Quantum Max Cut on a triangle-free graph with 7 vertices and 9 edges

On 7 qubits, hᵢⱼ = (1 − SWAPᵢⱼ)/2 projects on a singlet. Bound the top eigenvalue λ of Σ hᵢⱼ over the 9 edges 1–2, 1–4, 2–3, 2–6, 3–4, 4–5, 4–7, 5–6, 6–7.

Bounds are rounded outwards (lower ones down, upper ones up). Percentages come from the printed bounds, and the share of λ that the matching achieves is rounded down.

Any state's score bounds λ from below. A maximum cut, {1,3,5,7} | {2,4,6}, misses 2–6, and scores 8/2 as a product state. Singlets on the matching 2–3, 4–7, 5–6 leave 1/4 on the other edges, and score 3 + 6/4 = 4.5.

From above, a star of d edges has Σh ≤ (d+1)/2, so the positive parts of 2⟨h⟩ − 1 form a fractional matching. Its dual, yᵢ + yⱼ ≥ 1 with y = 1 on {2,4,6} (0 elsewhere), gives λ ≤ (9 + 3)/2 = 6.

Squares of Hermitian operators are nonnegative, and expand by h² = h and {hᵢⱼ, hᵢₖ} = (hᵢⱼ + hᵢₖ − hⱼₖ)/2. Images are under the 8 symmetries generated by (5 7), (1 3) and (1 5)(2 6)(3 7).
  (5 − 3(h₁₂ + h₂₃) − h₂₆)² = 25 − 15(h₁₂ + h₂₃) − 6h₂₆ − 4.5h₁₃ − 1.5(h₁₆ + h₃₆), weight 3, 2 images
  (7 − 4(h₁₂ + h₂₃) − 2h₂₆)² = 49 − 28(h₁₂ + h₂₃) − 16h₂₆ − 8h₁₃ − 4(h₁₆ + h₃₆), weight 2, 2 images
  (5 − 2(h₁₄ + h₃₄ + h₄₅ + h₄₇))² = 25 − 10(h₁₄ + h₃₄ + h₄₅ + h₄₇) − 2(h₁₃ + h₁₅ + h₁₇ + h₃₅ + h₃₇ + h₅₇), weight 10
The weighted sum is ≥ 0, with constant 2×3×25 + 2×2×49 + 10×25 = 596. Dropping non-edges, each coefficient of −h should reach 101:
  1–2, 2–3, 5–6, 6–7: 3×15 + 2×28 = 101
  1–4, 3–4, 4–5, 4–7: 10×10 = 100, short by 1 each
  2–6: 2×3×6 + 2×2×16 = 100, short by 1
Since h ≤ 1, λ ≤ (596 + 5)/101 < 5.9505.

Diagonalization certifies 5.59236 ≤ λ ≤ 5.59237. Measured from the lower end, the stars are 7.3% off and these squares 6.4%. At level k of a hierarchy, a semidefinite program finds the best sum of squares of degree-k polynomials in Paulis or swaps:
  Pauli level 1 (7 moments): λ ≤ 7.8288, 40% off
  swap level 1 (30 moments): λ ≤ 5.6221, 0.53% off
  Pauli level 2 (30 moments): λ ≤ 5.5945, 0.038% off
  swap level 2 (50 moments, 0.2 s): λ ≤ 5.59237, <0.001% off

Uncertified ⟨h⟩ at swap level 1 (in brackets, the top eigenstate), for one edge of each symmetry class: 0.74 (0.74) on 1–2, 0.58 (0.58) on 1–4, 0.33 (0.29) on 2–6.

Total spin 7/2 scores 0. For each lower total spin S, the top eigenvalue, and its bound from swap level 1 with ⟨hS²⟩ = S(S+1)⟨h⟩ imposed:
  S = 5/2, irrep [6,1], dimension 7 − 1 = 6: x/2 ≈ 2.707, where x² − 8x + 14 = 0; bound 2.708
  S = 3/2, irrep [5,2], dimension 21 − 7 = 14: x/2 ≈ 4.714, where x³ − 18x² + 98x − 162 = 0; bound 4.742
  S = 1/2, irrep [4,3], dimension 35 − 21 = 14: x/2 ≈ 5.592, where x³ − 22x² + 146x − 280 = 0; bound 5.612
Only S = 1/2 has a bound reaching λ.

By the printed squares alone, the matching achieves 4.5/5.9505 ≥ 75.6% of λ.